Choosing N-representability conditions beyond P, Q and G: two empty orbitals and three lone pairs of the molecule C=C(O)F with its C1–C2 bond stretched to 2.70 Å

The molecule C₂H₃FO (SMILES C=C(O)F, with its heavy atoms numbered from the left), with its C1–C2 bond stretched from 1.32 to 2.70 Å. It lies in the xy plane. We keep 6 electrons in 5 localized RHF/6-31G orbitals, and freeze the other 26. Filled in the mean field: 1 = pz(O), 2 = sp(C2), 3 = pz(C1). Empty: 4 = pz(C2), 5 = p(C1).

H = Σ h_pq E_pq + ½ Σ (pq|rs)(E_pq E_rs − δ_qr E_ps), where E_pq = a_p†a_q + b_p†b_q, and a and b annihilate up and down electrons. Our bounds are for this finite model, defined by these rounded integrals, with h_pq = h_qp, (pq|rs) = (qp|rs) = (rs|pq) and all others zero. All energies are in millihartree.
h11 = −2253, h22 = −2321, h33 = −1572, h44 = −1977, h55 = −1717, h13 = −11, h14 = −31, h25 = 58, h34 = −41
(11|11) = 693, (11|22) = 318, (11|33) = 147, (11|44) = 414, (11|55) = 169, (22|22) = 654, (22|33) = 234, (22|44) = 522, (22|55) = 297, (33|33) = 535, (33|44) = 188, (33|55) = 511, (44|44) = 565, (44|55) = 227, (55|55) = 624
(12|12) = 8, (14|14) = 81, (23|23) = 3, (24|24) = 76, (25|25) = 33, (34|34) = 6, (35|35) = 32, (45|45) = 4
(11|13) = −5, (11|14) = −125, (11|25) = −34, (11|34) = 20, (22|13) = 7, (22|14) = 76, (22|25) = −82, (22|34) = 25, (33|13) = −3, (33|14) = 14, (33|25) = 49, (33|34) = −35, (44|13) = 6, (44|14) = 54, (44|25) = −71, (44|34) = 30, (55|13) = −2, (55|14) = 21, (55|25) = 58, (55|34) = −29
(12|15) = −2, (12|23) = 3, (12|24) = 24, (12|35) = 1, (12|45) = −5, (13|14) = 5, (13|25) = −2, (13|34) = 1, (14|25) = −13, (14|34) = 4, (15|23) = −1, (15|24) = −5, (15|45) = 1, (23|24) = 9, (23|35) = 6, (23|45) = −2, (24|35) = 2, (24|45) = −17, (25|34) = −10, (35|45) = −3

How cheaply can we bound the energy E of the lowest singlet to within 0.3? The variational 2-RDM (two-electron reduced density matrix) lower bound, or bootstrap, is a semidefinite program. Its unknowns are the one- and two-body moments (expectation values), and it minimizes ⟨H⟩ under conditions that the true state meets. The moments that it finds, the minimizer, need not be those of any state. They can be taken real, and averaged over spin rotations and the changes of orbitals' signs that leave H unchanged. We start with the sum rules ⟨N⟩ = 6, ⟨E_pq N⟩ = 6⟨E_pq⟩ and ⟨S²⟩ = 0, and with ⟨O†O⟩ ≥ 0 for every O that removes two electrons (the P condition), adds two (Q) or moves one (G). At each step we try further conditions, going on to larger ones, up to a limit, if none gains much. We shortlist them by their results, and from that list keep the cheapest that meets the target, or else the cheapest that gains at least two thirds as much as the best.

For orbital 1, say, α1 = a1†a1, β1 = b1†b1, α1′ = 1 − α1, n1 = E11, m1 = 2 − n1, S1 is its spin, and z1, s1 and d1 project on zero, single and double occupation. A configuration lists the number of electrons in each orbital. The upper bound comes from a trial state, here the lowest singlet eigenvector, at −7667.012. Its main configurations, with their weights rounded down, are 22200 81.0%, 22002 9.1%, 21111 5.7%, 22110 2.1%, 20220 0.96%, 02220 0.36%. Numbers are computed in floating point unless they are called proved. Proved bounds are rounded outwards. Unproved energies and gains can be off by 1 in their last digit, as we round them so that they add up. Working uses the printed numbers, an expectation value given without working uses the unrounded moments, and a 0 may be a small number rounded.

Step 1. P, Q and G give −7674.628, which leaves a gap of 7.616. We show a few of the moments, rounded, in units of 10⁻⁴. We mostly pick ones that differ a lot from the trial state's, or that a test below depends on.
moment | meaning | trial state | minimizer
n4 | electrons in pz(C2) | 1124 | 2814
z3 | pz(C1) empty | 937 | 651
n4n5 | electrons in pz(C2) times electrons in p(C1) | 676 | 2354
S3·S4 | spin correlation of pz(C1) and pz(C2) | −519 | −1787
E43 | an electron from pz(C1) to pz(C2) | 1979 | 2550
E52 | an electron from sp(C2) to p(C1) | 837 | 2000
E32² | a pair from sp(C2) to pz(C1) | 144 | 515
Against the trial state, the minimizer changes the terms of H that move no electrons by +20.01. Among the others, it saves most on moving an electron from sp(C2) to p(C1) (−19.48), then an electron from pz(C1) to pz(C2) (−6.26).
With K = n4 + n5 electrons excited, ⟨K(K − 1)⟩/⟨K⟩ would be 1 for double excitations alone. It is 0.99 in the trial state and 1.20 in the minimizer, whose excitations come in larger bunches.

Erdahl's T1 condition is ⟨O†O + OO†⟩ ≥ 0 for any sum O of products of three annihilators. The three-body terms cancel. T2 is like T1, but for products of a creator followed by two annihilators. The negative eigenvalues of the whole T1 matrix, over spin orbitals, add up to −3069 in those units, with most weight on products of the orbitals 335 (20%), 244 (19%), 245 (11%) and 235 (9%). Those of T2 add up to −15234, led by 3†24 (13%), 4†35 (12%), 3†25 (5%) and 2†25 (4%).

To find the numbered tests, we scan thousands of simple inequalities at the minimizer, and pick a few that it breaks, favouring short ones with a large estimated gain.

(1) An odd number of electrons in pz(C1), pz(C2) and p(C1) leaves a net spin. With Y = m3 + n4 − n5 − 1 and T = S3 + S4 + S5, Y + 2Tz is odd, so its square is at least 1, and averaging over rotations gives 3Y² + 4T² ≥ 3.
⟨Y²⟩ = ⟨1 − m3 − n4 + 3 n5 + 2 z3 + 2 d4 + 2 d5 + 2 m3n4 − 2 m3n5 − 2 n4n5⟩ = 10000 − 3752 − 2814 + 3(2684) + 2(651) + 2(186) + 2(757) + 2(2990) − 2(4313) − 2(2354) = 7320
⟨T²⟩ = ⟨¾ s3 + ¾ s4 + ¾ s5 + 2 S3·S4 + 2 S3·S5 + 2 S4·S5⟩ = ¾(2449) + ¾(2441) + ¾(1171) + 2(−1787) + 2(146) + 2(−255) ≈ 754
⟨3Y² + 4T² − 3⟩ = 3(7320) + 4(754) − 30000 = −5024, which is impossible. The trial state gives 292.

(2) This tests the amplitude for moving a pair from sp(C2) to pz(C1) with the T1 operators u = a3b3a5 and v = a2b2a5, writing (u,v) for ⟨u†v + vu†⟩.
(u,u) = ⟨α3β3α5 + α3′β3′α5′⟩ = ⟨½ n5 + z3 − ½ m3n5⟩ = ½(2684) + 651 − ½(4313) = −163.5, which is already impossible
(v,v) = ⟨α2β2α5 + α2′β2′α5′⟩ = ⟨½ n5 + z2 − ½ m2n5⟩ = ½(2684) + 301 − ½(2186) = 550
(u,v) = ⟨a3†b3†b2a2⟩ = ⟨½ E32²⟩ = ½(515) = 257.5
For O = 3u − v, (O,O) = 9(−163.5) + 550 − 6(257.5) = −2466.5, which is impossible. The trial state gives 709.

Braces limit O to some orbitals. Three sets in braces give the orbitals for each of O's three factors. Doublet or quartet limits O to that spin. We can ask that a few orbitals have a positive reduced density matrix, with only the electron numbers and spins that the other orbitals can complete. Its higher moments are new unknowns, shared with any other condition on those orbitals. A triangle inequality says that the probabilities of an occupation pattern on three spin orbitals and of its opposite have a nonnegative sum.
A condition's cost is its number of Lagrange multipliers: one for an equation or inequality, and r(r + 1)/2 for each spin block with r rows, which makes 1000 for P, Q and G. Its least eigenvalue is that of its matrix at the current minimizer, in the moments' units, with a row for each distinct product of operators. Its gain is the rise in the bound when we add it and solve again. A density matrix has a row for each allowed state. Higher moments are chosen to make the least eigenvalue as large as possible, even where kept conditions share them.
To search for good orbitals for a type of condition, we estimate the gains of many choices, solve with up to three of the most promising, and list the best. Other candidates may just take the orbitals of a numbered test. In all we solve with 15 conditions, and list 10.
condition | cost | least eigenvalue | gain
(1) alone | 1 | – | 2.033
T1 on {5}{2,3}{2,3} | 11 | −246 | 1.240
T2 on {4}†{5}{3,4} | 13 | −268 | 3.230
quartet T2 on {3,4,5} | 45 | −311 | 4.185
(2) for every choice of orbitals | 60 | – | 1.509
quartet T2 on {2,4}†{2,4,5}{3,4,5} | 78 | −333 | 5.274
density matrix of {2,3,4} | 91 | −40 | 4.928
density matrix of {3,4,5} | 91 | −37 | 4.382
T1 on {2,3}{2,3,4}{2,4,5} | 146 | −365 | 3.358
all triangle inequalities | 240 | −209 | 2.033
We keep quartet T2 on {3,4,5}, and the gap falls to 3.431.

Step 2.
moment | meaning | trial state | minimizer
n4 | electrons in pz(C2) | 1124 | 1483
m3n4 | holes in pz(C1) times electrons in pz(C2) | 892 | 1572
S2·S5 | spin correlation of sp(C2) and p(C1) | −365 | −507
S3·S4 | spin correlation of pz(C1) and pz(C2) | −519 | −715
E52 | an electron from sp(C2) to p(C1) | 837 | 1330
⟨K(K − 1)⟩/⟨K⟩ is 1.17, against 0.99 in the trial state.

The negative eigenvalues of T1 add up to −993, led by 355 (15%), 234 (11%), 335 (11%) and 345 (10%). Those of T2 add up to −5471, led by 5†24 (8%), 3†24 (7%), 2†35 (6%) and 2†25 (6%).

(3) This tests the amplitude for moving an electron from sp(C2) to p(C1) with the T1 operators u = b2a3a4, v = a3a4b5 and w = a2a3b4.
(u,u) = ⟨β2α3α4 + β2′α3′α4′⟩ = ⟨½ n4 + ¼ m2m3 − ¼ m2n4 − ¼ m3n4 − ⅓ S2·S3 − ⅓ S2·S4 + ⅓ S3·S4⟩ = 91
(v,v) = ⟨α3α4β5 + α3′α4′β5′⟩ = ⟨½ m3 − ¼ m3n4 − ¼ m3n5 + ¼ n4n5 + ⅓ S3·S4 − ⅓ S3·S5 − ⅓ S4·S5⟩ = 86
(w,w) = ⟨α2α3β4 + α2′α3′β4′⟩ = ⟨½ n4 + ¼ m2m3 − ¼ m2n4 − ¼ m3n4 + ⅓ S2·S3 − ⅓ S2·S4 − ⅓ S3·S4⟩ = 413
(u,v) = ⟨−b5†b2α3′ + b5†b2α4⟩ = ⟨−⅓ E52m3 + ⅓ E52n4 + ⅙ E53E32 + ⅙ E42E54⟩ = 98
(u,w) = ⟨−a2†b4†b2a4⟩ = ⟨⅔ S2·S4⟩ = 115
(v,w) = ⟨−a4†b5†b4a2⟩ = ⟨−⅙ E52n4 − ⅓ E42E54⟩ = −104
For O = 2u − 2v − w, (O,O) = 4(91) + 4(86) + 413 − 8(98) − 4(115) + 4(−104) = −539, which is impossible. The trial state gives 258.

(4) W = 3 S2·S5 − 5 S2·S4 vanishes unless sp(C2) has an unpaired electron. If only orbital 5 has one too, W ≥ −9/4, and if only 4 has, W ≥ −5/4. If both have, W is −½ in the quartet and −3 or 4 in the doublets. So W ≥ −3 s2.
⟨3 s2 + 3 S2·S5 − 5 S2·S4⟩ = 3(755) + 3(−507) − 5(173) = −121, which is impossible. The trial state gives 18.7.

We solve with 17 conditions, and list 10.
condition | cost | least eigenvalue | gain
(4) alone | 1 | – | 0.099
(3) with any coefficients | 6 | −60 | 0.179
quartet T2 on {2,3,5} | 45 | −76 | 0.706
(4) for every choice of orbitals | 60 | – | 0.099
quartet T2 on {2,4}†{2,4,5}{3,4,5} | 78 | −53 | 1.341
quartet T2 on {2,3,4,5}†{2,5}{3,5} | 78 | −85 | 1.370
density matrix of {2,4,5} | 91 | −12 | 1.482
T2 on {2,3,5}†{5}{2,3} | 99 | −62 | 0.375
T1 on {2,5}{2,3,5}{3,4,5} | 146 | −122 | 1.032
all triangle inequalities | 240 | 0.22 | 0.000
The last addition has cut the gain of all triangle inequalities from 2.033 to 0.000. We keep quartet T2 on {2,3,4,5}†{2,5}{3,5}, and the gap falls to 2.061.

Step 3.
moment | meaning | trial state | minimizer
m2n5 | holes in sp(C2) times electrons in p(C1) | 695 | 1049
m3n4 | holes in pz(C1) times electrons in pz(C2) | 892 | 1268
n4n5 | electrons in pz(C2) times electrons in p(C1) | 676 | 1058
E52 | an electron from sp(C2) to p(C1) | 837 | 985
E42² | a pair from sp(C2) to pz(C2) | −2028 | −2186
⟨K(K − 1)⟩/⟨K⟩ is 1.19, against 0.99 in the trial state.

The negative eigenvalues of T1 add up to −297, led by 335 (15%), 244 (13%), 255 (13%) and 355 (11%). Those of T2 add up to −2058, led by 3†24 (6%), 2†13 (6%), 1†25 (6%) and 1†15 (5%).

We solve with 11 conditions, and list 5.
condition | cost | least eigenvalue | gain
quartet T2 on {1}†{1,4}{2,4,5} | 15 | −7.7 | 0.026
quartet T2 on {2,4,5} | 45 | −4.9 | 0.036
density matrix of {2,4,5} | 91 | −6.5 | 0.848
T2 on {1}†{2,5}{1,3,4} | 99 | −22 | 0.049
T1 on {2,4}{3,5}{3,4,5} | 115 | −22 | 0.094
We keep the density matrix of {2,4,5}, and the gap falls to 1.213.

Step 4.
moment | meaning | trial state | minimizer
m3 | holes in pz(C1) | 2669 | 2773
n4 | electrons in pz(C2) | 1124 | 1201
n5 | electrons in p(C1) | 2476 | 2581
E52 | an electron from sp(C2) to p(C1) | 837 | 955
E52² | a pair from sp(C2) to p(C1) | −426 | −649
Against the trial state, the minimizer changes the terms of H that move no electrons by +3.20. Among the others, it saves most on moving an electron from sp(C2) to p(C1) (−1.44), then a pair from sp(C2) to p(C1) (−0.73), then a pair from pz(O) to pz(C2) (−0.58).

The negative eigenvalues of T1 add up to −223, led by 244 (17%), 335 (13%), 355 (13%) and 144 (12%). Those of T2 add up to −1251, led by 2†35 (10%), 4†35 (10%), 3†24 (6%) and 1†15 (4%).

T2′ extends T2 by letting each of its two squares add its own single annihilators, on any of the same orbitals, to O.
We solve with 29 conditions, and list 12. From a long list like this one we also drop some at random, but never the best of all.
condition | cost | least eigenvalue | gain
quartet T2 on {1,3,5} | 45 | −0.46 | 0.000
quartet T2 on {2,4}†{2,4,5}{3,4,5} | 78 | −19 | 0.319
density matrix of {2,3,5} | 91 | −2.5 | 0.201
T2 on {2,3,4}†{3}{4,5} | 99 | −9.6 | 0.040
T1 on {2,4}{3,5}{3,4,5} | 115 | 0.66 | 0.000
T1 on {3,5}{2,3,4}{3,4,5} | 146 | −14 | 0.038
T1 on {2,3,4,5} | 220 | −15 | 0.055
T2′ on {1,2,3,4}†{3}{4,5} | 387 | −10 | 0.047
density matrix of {2,3,4,5} | 475 | −3.2 | 0.834
quartet T2 on {2,3,4,5}†{1,3,4,5}{2,3,4,5} | 820 | −30 | 0.716
all of T1 | 875 | −30 | 0.458
T2′ on {2,3,4}†{4,5}{2,3,4} | 981 | −21 | 0.265
We keep the density matrix of {2,3,4,5}, and the gap falls to 0.379.

Step 5.
moment | meaning | trial state | minimizer
m3 | holes in pz(C1) | 2669 | 2720
n4 | electrons in pz(C2) | 1124 | 1169
S3·S4 | spin correlation of pz(C1) and pz(C2) | −519 | −544
E52 | an electron from sp(C2) to p(C1) | 837 | 877
E41² | a pair from pz(O) to pz(C2) | −1205 | −1242

The negative eigenvalues of T1 add up to −67, led by 355 (20%), 255 (15%), 244 (11%) and 145 (10%). Those of T2 add up to −459, led by 1†15 (9%), 5†14 (5%), 4†35 (5%) and 4†45 (5%).

We solve with 11 conditions, and list 6.
condition | cost | least eigenvalue | gain
T1 on {3,5}{3,4,5}{1,2,3,5} | 281 | −5.4 | 0.013
quartet T2 on {1,2,4,5} | 300 | −3.2 | 0.024
density matrix of {1,2,4,5} | 475 | −0.77 | 0.291
T2 on {2,3,4}†{1,3}{2,3,5} | 681 | −2.3 | 0.023
quartet T2 on {1,2,3,4}†{1,3,4,5}{2,3,4,5} | 820 | −7.7 | 0.172
quartet T2 on {2,3,4,5}†{1,3,4,5}{2,3,4,5} | 820 | −5.8 | 0.152
We keep the density matrix of {1,2,4,5}, and the gap falls to 0.088.

These five additions cost 1164, and meet the target. Leaving out each addition in turn would lose 0.000, 0.000, 0.000, 0.539 and 0.291. So the density matrix of {2,4,5}, the costliest that the target can spare, could now be dropped, which would save 91 and leave a gap of 0.088. For comparison, P, Q and G would leave 1.474 with all of T1 at a cost of 875, or 0.092 with all of T2′ at a cost of 10455.

For the conditions that we kept, the Lagrange multipliers write H as a constant plus terms with nonnegative expectation values (a sum-of-squares certificate, too long to print). Rounding them and the trial state, checking in exact arithmetic and rounding the result outwards proves −7667.101 ≤ E ≤ −7667.011.
Evaluating the certificate in the trial state shows where the remaining gap is, rounded so as to add up: 0.012 in Q, 0.058 in G, 0.013 in the density matrix of {2,3,4,5} and 0.005 in the density matrix of {1,2,4,5}. The other conditions have under 0.001 each.